Which solvable potential comes closest to a sum of two powers in five dimensions?

In the continuum in five dimensions, H = −∇² + V(r) (ħ = 1, mass ½), with V(r) = r² − 4/r^(3/2). With n radial nodes, bound the levels (n = 0, ℓ = 0), (n = 0, ℓ = 1), (n = 1, ℓ = 0) and (n = 1, ℓ = 1) by pointwise comparison with solvable potentials. Errors, in brackets, are relative to the kinetic energy.

Bounds are rounded outwards (lower ones down, upper ones up). Errors and the gap come from the printed numbers.

Let U be V plus the centrifugal term. If U − W ≥ c everywhere, min–max puts each level above c plus W's level, and U − W ≤ c puts it below. Each c is proved in interval arithmetic, for rounded parameters. Only some of the forms tried are listed. On each side the last is the best, leaving aside any that barely improves on a simpler one. Errors are measured from the middle of the node count's interval.

For n = 0, ℓ = 0, U = r² − 4/r^(3/2) + 2/r², and a validated node count gives 1.193 < E < 1.194, with a kinetic energy near 5.49.
- The Kratzer form, W = s(s − 1)/r² − b/r, has the level −b²/(2n + 2s)². With s = 1.77 and b = 6.77: W = 1.3629/r² − 6.77/r and U − W ≥ 4.406, tightest at r ≈ 0.12 and 1.0. Adding −(6.77/3.54)² ≈ −3.657 gives E ≥ 0.74 (8.3%).
- The Pöschl–Teller form, W = α²s(s − 1)/sinh²(αr) − α²b(b + 1) sech²(αr), has the level −α²(b − s − 2n)² if b > s + 2n. With α = 0.76, s = 1.12 and b = 3.36: W = 0.07762944/sinh²(0.76r) − 8.46160896 sech²(0.76r) and U − W ≥ 3.731, tightest at r ≈ 0.44 and 1.4. Adding −(0.76·2.24)² ≈ −2.898 gives E ≥ 0.83 (6.6%).
- The oscillator form, W = s(s − 1)/r² + b²r², has the level b(4n + 2s + 1). With s = 2 and b = 1.5: W = 2/r² + 2.25r² and U − W ≤ −4.81, tightest at r ≈ 1.3. Adding 1.5·5 ≈ 7.500 gives E ≤ 2.69 (27%).
- The trigonometric Rosen–Morse form, W = s(s − 1)α²/sin²(αr) − bα cot(αr), has the level −b²/(2n + 2s)² + α²(n + s)² inside a wall at π/α. With α = 0.81, s = 2 and b = 6.5: W = 1.3122/sin²(0.81r) − 5.265 cot(0.81r) and U − W ≤ 1.535, tightest at r ≈ 0.86 and 2.2. Adding 1.62² − (6.5/4)² ≈ −0.016 gives E ≤ 1.52 (5.9%).
- From above, the search found no gain from moving s away from 2 in the oscillator form.
The gap is 13%. This is how far the two best curves lie from U:
r | 0.33 | 0.61 | 1 | 1.5 | 2.1
probability inside r | 2% | 15% | 49% | 85% | 98%
Pöschl–Teller, below | 0.385 | 0.159 | 0.142 | 0.040 | 1.087
trigonometric Rosen–Morse, above | 3.745 | 0.244 | 0.024 | 0.110 | 0.010

For n = 0, ℓ = 1, U = r² − 4/r^(3/2) + 6/r², and a validated node count gives 4.8276 < E < 4.8277, with a kinetic energy near 4.57.
- Pseudoharmonic, with s = 2.18 and b = 1: W = 2.5724/r² + r² and U − W ≥ −0.671, tightest at r ≈ 1.3. Adding 1·5.36 ≈ 5.360 gives E ≥ 4.68 (3.2%).
- Pöschl–Teller, with α = 0.18, s = 2.36 and b = 34.6: W = 0.10399104/sinh²(0.18r) − 39.909024 sech²(0.18r) and U − W ≥ 38.4668, tightest at r ≈ 1.0 and 2.0. Adding −(0.18·32.24)² ≈ −33.6771 gives E ≥ 4.789 (0.85%).
- Oscillator, with s = 3 and b = 1.21: W = 6/r² + 1.4641r² and U − W ≤ −3.145, tightest at r ≈ 1.7. Adding 1.21·7 ≈ 8.470 gives E ≤ 5.33 (11%).
- Trigonometric Rosen–Morse, with α = 0.75, s = 3.08 and b = 6.94: W = 3.6036/sin²(0.75r) − 5.205 cot(0.75r) and U − W ≤ 0.8335, tightest at r ≈ 1.0 and 2.0. Adding 2.31² − (6.94/6.16)² ≈ 4.0668 gives E ≤ 4.901 (1.6%).

For n = 1, ℓ = 0, U = r² − 4/r^(3/2) + 2/r², and a validated node count gives 5.822 < E < 5.823, with a kinetic energy near 6.41.
- Pseudoharmonic, with s = 0.77 and b = 1: W = −0.1771/r² + r² and U − W ≥ −2.617, tightest at r ≈ 0.53. Adding 1·6.54 ≈ 6.540 gives E ≥ 3.92 (30%).
- Pöschl–Teller, with α = 0.4, s = 1.11 and b = 9.73: W = 0.019536/sinh²(0.4r) − 16.704464 sech²(0.4r) and U − W ≥ 12.372, tightest at r ≈ 0.41 and 2.1. Adding −(0.4·6.62)² ≈ −7.012 gives E ≥ 5.36 (7.2%).
- Oscillator, with s = 2 and b = 1.12: W = 2/r² + 1.2544r² and U − W ≤ −2.431, tightest at r ≈ 2.0. Adding 1.12·9 ≈ 10.080 gives E ≤ 7.65 (29%).
- Trigonometric Rosen–Morse, with α = 0.78, s = 2 and b = 6.85: W = 1.2168/sin²(0.78r) − 5.343 cot(0.78r) and U − W ≤ 2.038, tightest at r ≈ 0.76 and 2.4. Adding 2.34² − (6.85/6)² ≈ 4.1722 gives E ≤ 6.22 (6.2%).

For n = 1, ℓ = 1, U = r² − 4/r^(3/2) + 6/r², and a validated node count gives 8.9891 < E < 8.9892, with a kinetic energy near 6.44.
- Pseudoharmonic, with s = 2.18 and b = 1: W = 2.5724/r² + r² and U − W ≥ −0.671, tightest at r ≈ 1.3. Adding 1·9.36 ≈ 9.360 gives E ≥ 8.68 (4.8%).
- Pöschl–Teller, with α = 0.14, s = 2.39 and b = 56.6: W = 0.06511316/sinh²(0.14r) − 63.899136 sech²(0.14r) and U − W ≥ 62.3475, tightest at r ≈ 0.88 and 2.7. Adding −(0.14·52.21)² ≈ −53.4273 gives E ≥ 8.920 (1.1%).
- Oscillator, with s = 3 and b = 1.08: W = 6/r² + 1.1664r² and U − W ≤ −2.026, tightest at r ≈ 2.3. Adding 1.08·11 ≈ 11.880 gives E ≤ 9.86 (14%).
- Trigonometric Rosen–Morse, with α = 0.66, s = 3.29 and b = 9.58: W = 3.28185396/sin²(0.66r) − 6.3228 cot(0.66r) and U − W ≤ 2.424, tightest at r ≈ 0.95 and 2.7. Adding 2.8314² − (9.58/8.58)² ≈ 6.770 gives E ≤ 9.20 (3.3%).

By these comparisons, the step from (n = 0, ℓ = 1) up to (n = 1, ℓ = 0) is between 0.45 and 1.44, which proves their order.